Ground state of 22 particles with the Yukawa repulsion exp(−0.5r)/r in a 3D harmonic trap

22 identical classical particles move in 3 dimensions, each with the energy U = ρ²/2 at distance ρ from the centre. Each of the 231 pairs adds v = exp(−0.5r)/r, with r the straight-line distance. Enclose the lowest energy E₀ over all configurations.

Bounds are rounded outwards (lower ones down, upper ones up). Gaps come from the printed bounds.

The tangent in r² at r = 2.44 gives v ≥ 0.2553 − 0.022559r² (rounded outwards). As Σ_pairs r² ≤ 22 Σρ², each particle is left with U − 0.496298ρ² ≥ 0, and E₀ ≥ 58.9.

The best of 600 numerical descents (point group D3h), with its particles grouped by ρ, and with distances and energies from the unrounded positions:
particles | ρ | nearest r | ΣU | Σv within
2 | 0.582 | 1.164 | 0.339 | 0.480
20 | 1.83 to 1.96 | 1.38 to 1.53 | 35.184 | 26.545
Pairs between rows add 8.400. The total, verified and rounded up, gives E₀ ≤ 70.95.

Let K(x, x′) = Σ_m K_m(ρ, ρ′) P_m(cos γ), with Legendre polynomials of the angle γ at the centre. If each K_m is a positive semidefinite form in a few functions of ρ, then Σ_ij K, with i = j included, is a sum of squares. Subtracting it and sharing the one-body terms among the pairs gives E₀ ≥ 231 min [v − 2K(x, x′) + W(x) + W(x′)] with W = [U − K(x, x)]/21. With functions adapted to the trial configuration above, a semidefinite program picks K at sampled positions, and the minimum is then bounded rigorously on small cells, and far out by the growth of U. Its dual, the relaxed optimum, is a pair distribution that no configuration need have. The table gives its (uncertified) particle count and mean ρ in zones cut midway between the rows above. Gaps are relative to 22a|v′(a)| = 12.7, with a = 1.45 the median nearest distance.
functions for m = 0, 1, … | relaxed optimum | lower bound | gap | seconds
3 1 1 1 | 1.44 at 0.83, 20.56 at 1.68 | 64.91 | 48% | 3.9
4 2 2 1 1 1 | 0.33 at 0.24, 21.67 at 1.76 | 69.55 | 11% | 4.2
5 3 2 2 2 1 1 | 1.88 at 0.56, 20.12 at 1.87 | 70.62 | 2.6% | 4.4
5 4 3 3 2 2 2 1 1 | 1.59 at 0.45, 20.41 at 1.86 | 70.83 | 0.94% | 5.1
6 5 4 4 3 3 2 2 2 1 1 0 1 | 1.81 at 0.52, 20.19 at 1.87 | 70.84 | 0.87% | 6.0

A harmonic costs nothing on a thin shell where its own sum vanishes. On the trial's largest row, the unrounded angles give Σ_ij P_m(cos γ) = 0, 0.08, 0.05, 0.08, 0.03, 4.09, 16.09, 98.05, 15.97, 1.68, 7.18, 13.19 for m = 1 to 12. Of the best kernel's gap of 0.11 (with shares from unrounded values), 44% is the trial's Σ_ij K, led by m = 6 (24%) and m = 7 (15%). Passing from sampled positions to whole cells loses 14%, and the rest is pairs above the minimum.

The number n of particles with ρ < 1.1875 is 2 in the trial and 1.81 in the best kernel's relaxed optimum. Once n is fixed, pairs with two, one or no particles there can have separate minima. For n = 2 a new kernel gives 1 × 0.31787 + 40 × 0.30704 + 190 × 0.30654 ≥ 70.84. One more kernel is made for n = 0 to 1 together and one for n = 3 to 22 together (17 s in all), and each n takes the best bound from any kernel, the earlier ones included:
n | E, at least
0 | 70.96
1 | 70.86
2 | 70.84
3 | 70.89
4 | 70.96
5 to 22 | 71.04
Bounds above 70.95 rule out all but n = 1 to 3 for a ground state. In all, 70.84 ≤ E₀ ≤ 70.95, a gap of 0.87% against the tangent's 95%.